Ground-state bootstrap of three planar rotors with cosine coupling

The angles φⱼ have period 2π, and nⱼ = −i ∂/∂φⱼ has no cut-off. H = n₁² + n₂² + n₃² + V, with
  V = 2 cos(φ₁ − φ₃) + 4 cos(φ₁ − φ₂) − cos 3φ₁ − cos 3φ₂ − cos 3φ₃.
Bound the ground energy E₀ on both sides.

Bounds are rounded outwards (lower ones down, upper ones up). Gaps and growth factors come from the printed numbers.

The ground state is invariant under (φ₁, φ₂, φ₃) → (−φ₁, −φ₂, −φ₃). For an angle θ, write i[H, θ] = 2κm with [θ, m] = i, and V′ = i[m, V]. The stationarity of m sin tθ is the recursion 2κt⟨m cos tθ m⟩ = ⟨V′ sin tθ⟩ − ½κt³⟨cos tθ⟩. For instance, at t = 1:
  θ = 3φ₁: κ = 9, m = (1/3)n₁, V′ = (−2 sin(φ₁ − φ₃) − 4 sin(φ₁ − φ₂) + 3 sin 3φ₁)/3
    ⟨m cos θ m⟩ = (3 − 27⟨cos 3φ₁⟩ − 4⟨cos(2φ₁ + φ₂)⟩ − 2⟨cos(2φ₁ + φ₃)⟩ + 2⟨cos(4φ₁ − φ₃)⟩ + 4⟨cos(4φ₁ − φ₂)⟩ − 3⟨cos 6φ₁⟩)/108
  θ = φ₁ − φ₃: κ = 2, m = 0.5n₁ − 0.5n₃, V′ = −2 sin(φ₁ − φ₃) − 2 sin(φ₁ − φ₂) + 1.5 sin 3φ₁ − 1.5 sin 3φ₃
    ⟨m cos θ m⟩ = (−4 − 4⟨cos(φ₁ − φ₃)⟩ − 4⟨cos(φ₂ − φ₃)⟩ + 3⟨cos(2φ₁ + φ₃)⟩ + 3⟨cos(φ₁ + 2φ₃)⟩ + 4⟨cos(2φ₁ − 2φ₃)⟩ + 4⟨cos(2φ₁ − φ₂ − φ₃)⟩ − 3⟨cos(4φ₁ − φ₃)⟩ − 3⟨cos(φ₁ − 4φ₃)⟩)/16
  θ = φ₁ − φ₂: κ = 2, m = 0.5n₁ − 0.5n₂, V′ = −sin(φ₁ − φ₃) − 4 sin(φ₁ − φ₂) + 1.5 sin 3φ₁ − 1.5 sin 3φ₂
    ⟨m cos θ m⟩ = (−8 − 4⟨cos(φ₁ − φ₂)⟩ − 2⟨cos(φ₂ − φ₃)⟩ + 3⟨cos(2φ₁ + φ₂)⟩ + 3⟨cos(φ₁ + 2φ₂)⟩ + 2⟨cos(2φ₁ − φ₂ − φ₃)⟩ + 8⟨cos(2φ₁ − 2φ₂)⟩ − 3⟨cos(4φ₁ − φ₂)⟩ − 3⟨cos(φ₁ − 4φ₂)⟩)/16

For a real periodic F, H is the local energy ε = (H exp F)/exp F plus a positive form in the operators ∂ⱼ − ∂ⱼF. Take
  F = −0.43 cos(φ₁ − φ₃) − 0.73 cos(φ₁ − φ₂) + 0.08 cos 3φ₁ + 0.1 cos 3φ₂ + 0.09 cos 3φ₃
  ∂₁F = 0.43 sin(φ₁ − φ₃) + 0.73 sin(φ₁ − φ₂) − 0.24 sin 3φ₁
  ∂₂F = −0.73 sin(φ₁ − φ₂) − 0.3 sin 3φ₂
  ∂₃F = −0.43 sin(φ₁ − φ₃) − 0.27 sin 3φ₃
  ε = −0.82805 + 1.14 cos(φ₁ − φ₃) + 2.54 cos(φ₁ − φ₂) − 0.3139 cos(φ₂ − φ₃) − 0.28 cos 3φ₁ + 0.1752 cos(2φ₁ + φ₂) + 0.1032 cos(2φ₁ + φ₃) + 0.219 cos(φ₁ + 2φ₂) + 0.1161 cos(φ₁ + 2φ₃) − 0.1 cos 3φ₂ − 0.19 cos 3φ₃ + 0.1849 cos(2φ₁ − 2φ₃) + 0.3139 cos(2φ₁ − φ₂ − φ₃) + 0.5329 cos(2φ₁ − 2φ₂) − 0.1032 cos(4φ₁ − φ₃) − 0.1752 cos(4φ₁ − φ₂) − 0.1161 cos(φ₁ − 4φ₃) − 0.219 cos(φ₁ − 4φ₂) + 0.0288 cos 6φ₁ + 0.045 cos 6φ₂ + 0.03645 cos 6φ₃
A sum of squares proves ε ≥ −4, so E₀ ≥ −4.

At level L, an operator O combines products of up to L of V's exponentials, and of up to L − 1 with one nⱼ. Every state has ⟨O†O⟩ ≥ 0, and the ground state is stationary and has ⟨O†[H, O]⟩ ≥ 0 too. The least and greatest ⟨H⟩ that they allow bound E₀, by exactly checked semidefinite duals. The gap is from the lower bound to the best trial energy, relative to the energy gained from V, −E₀ ≈ 3.13.

L | operators | lower, from ⟨O†O⟩ alone | lower | upper | gap | seconds
1 | 14 | −4.25 | −3.75 | none | 0.20 | 0.1
2 | 94 | −3.152 | −3.141 | 3.07 | 0.0042 | 80

Trial states give E₀ ≤ −2.43 (a product state) and E₀ ≤ −3.128 (all |nⱼ| ≤ 9). With constraints left out at level 2:

restriction | lower | distance from the best trial energy grows by
no product of two exponentials | −3.32 | ×15
no new operator uses 3φ₁ | −3.165 | ×2.8
no new operator uses 3φ₃ | −3.165 | ×2.8

The constraints bound other means too. The last two columns are uncertified.

mean of | certified at level 2, with ⟨H⟩ ≤ the trial energy | an optimum of ⟨O†O⟩ ≥ 0 at level 1 | product state
cos(φ₁ − φ₂) | [−0.753, −0.735] | −0.77 | −0.67
cos(φ₁ − φ₃) | [−0.665, −0.617] | −0.72 | −0.61

Second-order perturbation theory gives −5.17, which is provably too low. The harmonic approximation min V + ½Σω, with min V ≈ −7.459 and ω ≈ 3.37, 4.54, 5.28, gives −0.864, which is provably too high.